Ground-state bootstrap of a Kerr oscillator with two-photon driving

A bosonic mode a has, with no cut-off on the number of quanta,
  H = a†²a² − 0.5(a†² + a²) + (a†²a + a†a²) − 0.1(a†³a + a†a³).
Bound its lowest eigenvalue E₀ on both sides.

Bounds, including derived ones, are rounded outwards (lower ones down, upper ones up). Widths and growth factors come from the printed numbers.

Means are taken in a ground state, averaged over complex conjugation, so they are real. The equation of motion is
  [a, H] = −0.3a†²a + 2a†a² − 0.1a³ + 2a†a + a² − a†
For y(m, n) = ⟨a†ᵐaⁿ⟩, stationarity is the recursion
  −0.1(m − 3n) y(m + 2, n) + 2(m − n) y(m + 1, n + 1) − 0.1(3m − n) y(m, n + 2) + (m − 2n) y(m + 1, n) + (2m − n) y(m, n + 1) + 0.1n(3n + 7) y(m + 1, n − 1) + (m − n)(m + n − 1) y(m, n) − 0.1m(3m + 7) y(m − 1, n + 1) − n(n − 1) y(m, n − 1) + m(m − 1) y(m − 1, n) + 0.1n(n − 1)(n + 3) y(m, n − 2) − 0.1m(m − 1)(m + 3) y(m − 2, n) = 0
Some of its first cases, as ⟨[O, H]⟩ = 0, are
  O = a: −0.1⟨a³⟩ + 1.7⟨a†a²⟩ + ⟨a²⟩ + 2⟨a†a⟩ − ⟨a⟩ = 0
  O = a²: −0.2⟨a⁴⟩ + 4⟨a†a³⟩ − 0.6⟨a†²a²⟩ + 2⟨a³⟩ + 4⟨a†a²⟩ + 2⟨a²⟩ − 2.6⟨a†a⟩ + 2⟨a⟩ − 1 = 0
  O = a†a²: 0.1⟨a†a⁴⟩ + 1.5⟨a†²a³⟩ + 3⟨a†²a²⟩ + ⟨a³⟩ − 0.6⟨a†a²⟩ + 2⟨a†a⟩ − ⟨a⟩ = 0
  O = a³: −0.3⟨a⁵⟩ + 6⟨a†a⁴⟩ − 0.9⟨a†²a³⟩ + 3⟨a⁴⟩ + 6⟨a†a³⟩ + 6⟨a³⟩ − 4.8⟨a†a²⟩ + 6⟨a²⟩ − 3.6⟨a⟩ = 0
No operator lowers the ground energy, so ⟨O†[H, O]⟩ ≥ 0:
  O = a: 0.4⟨a†a³⟩ − 2⟨a†²a²⟩ − 3⟨a†a²⟩ + ⟨a²⟩ ≥ 0
  O = a†: −0.4⟨a†a³⟩ + 2⟨a†²a²⟩ + 3⟨a†a²⟩ − 1.6⟨a²⟩ + 4⟨a†a⟩ + 4⟨a⟩ ≥ 0
  O = a†a: 0.4⟨a†a³⟩ − ⟨a†a²⟩ + 2⟨a²⟩ ≥ 0
  O = a²: 0.8⟨a†²a⁴⟩ − 4⟨a†³a³⟩ − 6⟨a†²a³⟩ + 2.6⟨a†a³⟩ − 2⟨a†²a²⟩ − 2⟨a†a²⟩ + ⟨a²⟩ ≥ 0
  O = a†²: −0.8⟨a†²a⁴⟩ + 4⟨a†³a³⟩ + 6⟨a†²a³⟩ − 6.6⟨a†a³⟩ + 26⟨a†²a²⟩ + 30⟨a†a²⟩ − 9.8⟨a²⟩ + 32⟨a†a⟩ + 24⟨a⟩ + 4 ≥ 0

By themselves, squares O†O with O above degree 2 add nothing, since their leading terms can't cancel. They count in the rows that impose both ⟨O†O⟩ ≥ 0 and ⟨O†[H, O]⟩ ≥ 0. The table has the least and greatest ⟨H⟩ that the constraints allow, for all O up to a degree, from exactly checked semidefinite duals. The width between them is relative to 0.111, the best upper bound's gain over the best coherent state, whose energy is about −7.407.

constraints | free moments | lower | upper | width | seconds
squares only | 8 | −7.51845 | none | — | 0.01
both, degree 2 | 9 | −7.51845 | −0.1097 | 67 | 0.03
both, degree 3 | 12 | −7.5182457 | −5.0957 | 22 | 0.06
both, degree 4 | 15 | −7.518244233 | −7.518244221 | 1.1×10⁻⁷ | 0.1

A trial state with 70 oscillator states gives E₀ ≤ −7.518244232. With constraints left out at degree 3, each bound's distance from the opposite end of the best interval, [−7.518244233, −7.518244232], grows by the factor in brackets:

restriction | lower | upper
O above degree 2 only annihilates | −7.518330 (×58) | −1.1949 (×2.6)
O above degree 2 has at most one creation operator | −7.518318 (×50) | −2.2574 (×2.2)
⟨O†[H, O]⟩ ≥ 0 only to degree 2, stationarity kept | −7.518274 (×20) | −2.9807 (×1.9)
⟨O†O⟩ only to degree 2 | −7.518327 (×56) | −1.8300 (×2.3)

With ⟨H⟩ at most the trial state's energy, the constraints bound other means, beside uncertified values.

mean of | certified at degree 3 | an optimum with squares only
a†a | [4.78278, 4.78280] | 4.78
a†²a² | [21.84590, 21.84596] | 21.85
a† + a | [−4.35997, −4.35995] | −4.36
a†² + a² | [9.27526, 9.27529] | 9.27

The best coherent state, rounded to a = −2.2, gives E₀ ≤ −7.395. The ratio ⟨a†²a²⟩/⟨a†a⟩² is in [0.9550, 0.9551], so the number distribution is narrower than Poisson's. The variance of a + a† is in [0.8314, 0.8318], below the vacuum's 1.